A lower bound worked in full for nitrosyl fluoride (FNO), (4e, 4o)

The model geometry is Cs, with these bond lengths in Å: N–F 1.45; N–O 1.14. Angle: O–N–F 111°. H is the Coulomb Hamiltonian of 4 electrons in the 4 natural orbitals of a ¹A′ CASSCF/cc-pVDZ solution, with 10 inner orbitals (9 a′, 1 a″) kept full.

Orbitals (Cs labels; main atomic weights):
1 (a′): σ(N–F); F 2p 64%, N 2p 32%
2 (a″): π(N–O); O 2p 58%, N 2p 41%
3 (a″): π*(N–O); N 2p 56%, O 2p 41%
4 (a′): σ*(N–F); N 2p 50%, F 2p 29%

With E_pq = Σ_σ a†_pσ a_qσ, and leaving out the constant energy of the nuclei and inner orbitals, H = Σ h_pq E_pq + ½ Σ (pq|rs)(E_pq E_rs − δ_qr E_ps). The integrals below, rounded to whole millihartrees (mEh), define this finite model, whose lower bounds say nothing about the continuum. Those not related to them by permutation symmetry are zero.
h₁₁ = −2151, h₂₂ = −2036, h₃₃ = −1688, h₄₄ = −1640, h₁₄ = −53, h₂₃ = −91
(11|11) = 699, (22|22) = 610, (33|33) = 655, (44|44) = 739, (11|22) = 374, (11|33) = 411, (11|44) = 685, (22|33) = 615, (22|44) = 448, (33|44) = 498
(12|12) = 6, (13|13) = 9, (14|14) = 234, (23|23) = 202, (24|24) = 12, (34|34) = 20
(11|14) = −129, (11|23) = 82, (12|13) = 6, (12|24) = 7, (12|34) = 7, (13|24) = 6, (13|34) = 10, (14|22) = 102, (14|23) = 28, (14|33) = 116, (14|44) = −49, (22|23) = −57, (23|33) = −21, (23|44) = 101, (24|34) = 12

Enclose its lowest singlet energy E by a trial state and a certificate short enough to check.

Energy bounds are rounded outwards (lower ones down, upper ones up), and floors on eigenvalues and the certificate's constant are rounded down. Gaps come from the printed energies.

The determinant Φ with occupations |2200⟩ has E₀ = 2h₁₁ + 2h₂₂ + (11|11) + (22|22) + 4(11|22) − 2(12|12) = −5581. These orthogonal functions have its spin:
E₃₂²Φ/2, with coupling to Φ (23|23) = 202, lies −2h₂₂ + 2h₃₃ − (22|22) + (33|33) − 4(11|22) + 4(11|33) + 2(12|12) − 2(13|13) = 883 above it
E₄₁²Φ/2, with coupling to Φ (14|14) = 234, lies −2h₁₁ + 2h₄₄ − (11|11) + (44|44) − 4(11|22) + 4(22|44) + 2(12|12) − 2(24|24) = 1346 above it
E₃₁²E₄₂²Φ/4, with coupling to Φ 0
On Φ and these, H − E₀ has the lower triangle [0; 202, 883; 234, 0, 1346; 0, 234, 202, 2271]. The coefficients 1, −0.22, −0.17, 0.04 give E ≤ −5581 − 90.0354/1.0789 ≤ −5664.45. Full CI, which is numerically exact, gives E ≤ −5665.510, so the correlation energy E₀ − E is 84.510 mEh.

On 4 electrons, H is a sum over pairs of K = (h + h′)/3 + v, where h and h′ act on the pair's two electrons and v is their repulsion. A singlet has on average 3 singlet and 3 triplet pairs. Each costs at least K's lowest eigenvalue for its spin (the D condition). The normalized pair 11 has 2×(−2151)/3 + 699 = −735.0, and 12 has (−2151 − 2036)/3 + 374 ± 6. Here are K's blocks, as rounded lower triangles, each with a floor on its eigenvalues that was proved by exact elimination.
Singlet 11, 14, 22, 23, 33, 44: [−735.0; −207.4, −344.7; 6.0, 9.9, −747.3; 8.5, 13.0, −123.5, −424.3; 9.0, 14.1, 202.0, −72.6, −470.3; 234.0, −94.3, 12.0, 17.0, 20.0, −354.3] ≥ −890.1
Singlet 12, 13, 24, 34: [−1015.7; 57.7, −859.7; 91.3, 35.0, −765.3; 34.0, 108.3, 82.7, −591.3] ≥ −1056.4
Triplet 12, 13, 24, 34: [−1027.7; 45.7, −877.7; −77.3, −21.0, −789.3; −22.0, −88.3, 58.7, −631.3] ≥ −1059.1
Triplet 14, 23: [−812.7; 1.0, −828.3] ≥ −828.4
So E ≥ −3×1056.4 − 3×1059.1 = −6346.5, a gap of 806% of the correlation energy.

Holes give the Q condition. The full shell has the Fock elements F₁₁ = −2151 + 699 + 2×374 − 6 + 2×411 − 9 + 2×685 − 234 = 1239, F₂₂ = −2036 + 610 + 2×374 − 6 + 2×615 − 202 + 2×448 − 12 = 1228, F₃₃ = −1688 + 655 + 2×411 − 9 + 2×615 − 202 + 2×498 − 20 = 1784, F₄₄ = −1640 + 739 + 2×685 − 234 + 2×448 − 12 + 2×498 − 20 = 2095, F₁₄ = 188 and F₂₃ = 179, and the energy tr(h + F) = −1169. Its 4 holes have −F for h and the same repulsion, and form 3 singlet and 3 triplet pairs.
Singlet 11, 14, 22, 23, 33, 44: [−127.0; −271.1, −192.3; 6.0, 9.9, −208.7; 8.5, 13.0, −165.0, −187.0; 9.0, 14.1, 202.0, −114.1, −534.3; 234.0, −157.9, 12.0, 17.0, 20.0, −657.7] ≥ −755.2
Singlet 12, 13, 24, 34: [−442.3; 28.3, −587.7; 46.3, 35.0, −647.7; 34.0, 63.3, 53.3, −775.0] ≥ −806.2
Triplet 12, 13, 24, 34: [−454.3; 16.3, −605.7; −32.3, −21.0, −671.7; −22.0, −43.3, 29.3, −815.0] ≥ −828.1
Triplet 14, 23: [−660.3; 1.0, −591.0] ≥ −660.4
So E ≥ −1169 − 3×806.2 − 3×828.1 = −6071.9, a gap of 481%.

Subtracting squares first does better. Let γ_pq = ⟨E_pq⟩ and Γ_pq,rs = Σ_στ ⟨a†_pσ a†_qτ a_sτ a_rσ⟩ = Γ_qp,sr = Γ_rs,pq in a real state, so that ⟨H⟩ = Σ h_pq γ_pq + ½ Σ (pr|qs) Γ_pq,rs. ‖B‖² is ⟨B†B⟩ summed over any spin components, P†_pq = a†_p↑a†_q↓ + a†_q↑a†_p↓ (one term if p = q), and σ_pq = a†_p σ a_q with Pauli's matrices.
s₁ = ‖P†₁₁ − 0.62P†₁₄ + 0.15P†₄₄‖² = 1.7913 − 1.3844γ₁₁ − 0.4069γ₄₄ + 1.426γ₁₄ + 0.5Γ₁₁,₁₁ + 0.3844Γ₁₄,₁₄ + 0.3844Γ₁₄,₄₁ + 0.01125Γ₄₄,₄₄ − 1.24Γ₁₁,₁₄ + 0.15Γ₁₁,₄₄ − 0.186Γ₁₄,₄₄
s₂ = ‖P†₂₂ − 0.64P†₂₃ + 0.2P†₃₃‖² = 1.8592 − 1.4096γ₂₂ − 0.4496γ₃₃ + 1.536γ₂₃ + 0.5Γ₂₂,₂₂ + 0.4096Γ₂₃,₂₃ + 0.4096Γ₂₃,₃₂ + 0.02Γ₃₃,₃₃ − 1.28Γ₂₂,₂₃ + 0.2Γ₂₂,₃₃ − 0.256Γ₂₃,₃₃
s₃ = ‖E₁₄ + 0.41E₂₃ + 0.19E₄₁ + 0.14E₃₂‖² = 0.0361γ₁₁ + 0.0196γ₂₂ + 0.1681γ₃₃ + γ₄₄ + 1.0361Γ₁₄,₄₁ + 0.1877Γ₂₃,₃₂ + 0.38Γ₁₁,₄₄ + 0.4358Γ₁₂,₄₃ + 0.8732Γ₁₃,₄₂ + 0.1148Γ₂₂,₃₃
s₄ = ‖E₂₃ − 0.43E₁₄ + 0.2E₃₂ − 0.03E₄₁‖² = 0.0009γ₁₁ + 0.04γ₂₂ + γ₃₃ + 0.1849γ₄₄ + 0.1858Γ₁₄,₄₁ + 1.04Γ₂₃,₃₂ + 0.0258Γ₁₁,₄₄ − 0.232Γ₁₂,₄₃ − 0.872Γ₁₃,₄₂ + 0.4Γ₂₂,₃₃
s₅ = ‖σ₁₄ − 0.17σ₄₁ − 0.04σ₂₃ − 0.03σ₃₂‖² = 0.0867γ₁₁ + 0.0027γ₂₂ + 0.0048γ₃₃ + 3γ₄₄ − 2.0578Γ₁₄,₁₄ − 1.0289Γ₁₄,₄₁ − 0.005Γ₂₃,₂₃ − 0.0025Γ₂₃,₃₂ + 1.02Γ₁₁,₄₄ + 0.0928Γ₁₂,₃₄ + 0.0464Γ₁₂,₄₃ + 0.1396Γ₁₃,₂₄ + 0.0698Γ₁₃,₄₂ − 0.0072Γ₂₂,₃₃
s₆ = ‖σ₂₃ − 0.22σ₃₂ − 0.04σ₄₁ + 0.03σ₁₄‖² = 0.0048γ₁₁ + 0.1452γ₂₂ + 3γ₃₃ + 0.0027γ₄₄ − 0.005Γ₁₄,₁₄ − 0.0025Γ₁₄,₄₁ − 2.0968Γ₂₃,₂₃ − 1.0484Γ₂₃,₃₂ + 0.0072Γ₁₁,₄₄ + 0.1864Γ₁₂,₃₄ + 0.0932Γ₁₂,₄₃ − 0.1552Γ₁₃,₂₄ − 0.0776Γ₁₃,₄₂ + 1.32Γ₂₂,₃₃
s₇ = ‖E₂₄ + 0.73E₂₁‖² = 0.5329γ₁₁ + γ₄₄ + 1.46γ₁₄ + 0.5329Γ₁₂,₂₁ + Γ₂₄,₄₂ + 1.46Γ₁₂,₂₄
s₈ = ‖E₁₃ + 0.76E₁₂‖² = 0.5776γ₂₂ + γ₃₃ + 1.52γ₂₃ + 0.5776Γ₁₂,₂₁ + Γ₁₃,₃₁ + 1.52Γ₁₂,₃₁

In ⟨H⟩ − 344s₁ − 194s₂ − 191s₃ − 144s₄ − 50s₅ − 27s₆ − 8.7s₇ − 7.2s₈, these coefficients change:
constant: −1.7913×344 − 1.8592×194 ≥ −976.9
γ₁₁: −2151 + 1.3844×344 − 0.0361×191 − 0.0009×144 − 0.0867×50 − 0.0048×27 − 0.5329×8.7 ≈ −1690.89
γ₂₂: −2036 + 1.4096×194 − 0.0196×191 − 0.04×144 − 0.0027×50 − 0.1452×27 − 0.5776×7.2 ≈ −1780.26
γ₃₃: −1688 + 0.4496×194 − 0.1681×191 − 144 − 0.0048×50 − 3×27 − 7.2 ≈ −1865.32
γ₄₄: −1640 + 0.4069×344 − 191 − 0.1849×144 − 3×50 − 0.0027×27 − 8.7 ≈ −1876.42
γ₁₄: −106 − 1.426×344 − 1.46×8.7 ≈ −609.25
γ₂₃: −182 − 1.536×194 − 1.52×7.2 ≈ −490.93
Γ₁₁,₁₁: 349.5 − 0.5×344 = 177.5
Γ₁₂,₂₁: 6 − 0.5329×8.7 − 0.5776×7.2 ≈ −2.79
Γ₁₃,₃₁: 9 − 7.2 = 1.8
Γ₁₄,₁₄: 685 − 0.3844×344 + 2.0578×50 + 0.005×27 ≈ 655.79
Γ₁₄,₄₁: 234 − 0.3844×344 − 1.0361×191 − 0.1858×144 + 1.0289×50 + 0.0025×27 ≈ −71.37
Γ₂₂,₂₂: 305 − 0.5×194 = 208
Γ₂₃,₂₃: 615 − 0.4096×194 + 0.005×50 + 2.0968×27 ≈ 592.4
Γ₂₃,₃₂: 202 − 0.4096×194 − 0.1877×191 − 1.04×144 + 0.0025×50 + 1.0484×27 ≈ −34.64
Γ₂₄,₄₂: 12 − 8.7 = 3.3
Γ₃₃,₃₃: 327.5 − 0.02×194 = 323.62
Γ₄₄,₄₄: 369.5 − 0.01125×344 = 365.63
Γ₁₁,₁₄: −258 + 1.24×344 = 168.56
Γ₁₁,₄₄: 234 − 0.15×344 − 0.38×191 − 0.0258×144 − 1.02×50 − 0.0072×27 ≈ 54.91
Γ₁₂,₂₄: 14 − 1.46×8.7 ≈ 1.3
Γ₁₂,₃₁: 12 − 1.52×7.2 ≈ 1.06
Γ₁₂,₃₄: 12 − 0.0928×50 − 0.1864×27 ≈ 2.33
Γ₁₂,₄₃: 56 − 0.4358×191 + 0.232×144 − 0.0464×50 − 0.0932×27 ≈ 1.33
Γ₁₃,₂₄: 14 − 0.1396×50 + 0.1552×27 ≈ 11.21
Γ₁₃,₄₂: 56 − 0.8732×191 + 0.872×144 − 0.0698×50 + 0.0776×27 ≈ 13.39
Γ₁₄,₄₄: −98 + 0.186×344 ≈ −34.02
Γ₂₂,₂₃: −114 + 1.28×194 = 134.32
Γ₂₂,₃₃: 202 − 0.2×194 − 0.1148×191 − 0.4×144 + 0.0072×50 − 1.32×27 ≈ 48.39
Γ₂₃,₃₃: −42 + 0.256×194 ≈ 7.66
Sharing each, unrounded, among its equal moments gives new integrals, and a new K.
Singlet 11, 14, 22, 23, 33, 44: [−772.26; −24.41, −604.69; 6.00, 9.90, −770.84; 8.49, 13.00, −20.73, −657.43; 9.00, 14.14, 48.39, −110.29, −596.31; 54.91, −167.65, 12.00, 16.97, 20.00, −519.69] ≥ −785.90
Singlet 12, 13, 24, 34: [−785.84; 0.71, −772.61; 1.11, 12.30, −767.59; 1.83, 24.46, 31.18, −729.25] ≥ −785.92
Triplet 12, 13, 24, 34: [−780.25; −0.35, −776.21; 0.19, −1.09, −774.19; 0.50, −4.46, 7.18, −769.25] ≥ −780.31
Triplet 14, 23: [−461.94; 1.00, −588.15] ≥ −588.16
So E ≥ −976.9 − 3×785.92 − 3×780.31 = −5675.59, a gap of 12%, and with the short trial state −5675.59 ≤ E ≤ −5664.45.

What each square buys, with the weights optimized afresh each time:
square | E ≥ with those up to it | E ≥ with all but it
s₁ | −5890 | −6055
s₂ | −5758.1 | −5852.9
s₃ | −5747.5 | −5715.8
s₄ | −5701.7 | −5683.8
s₅ | −5695.4 | −5698.0
s₆ | −5685.8 | −5692.5
s₇ | −5682.2 | −5682.6
s₈ | −5675.5 | −5682.2

A semidefinite program over all squares of aa, a†a† and a†a (DQG) certifies −5666.751 (a gap of 1.5%, in 0.03 s). Adding T1 and T2′, the sums of two squares of cubic operators whose three-electron terms cancel, gives −5665.527 (a gap of 0.020%, in 0.07 s).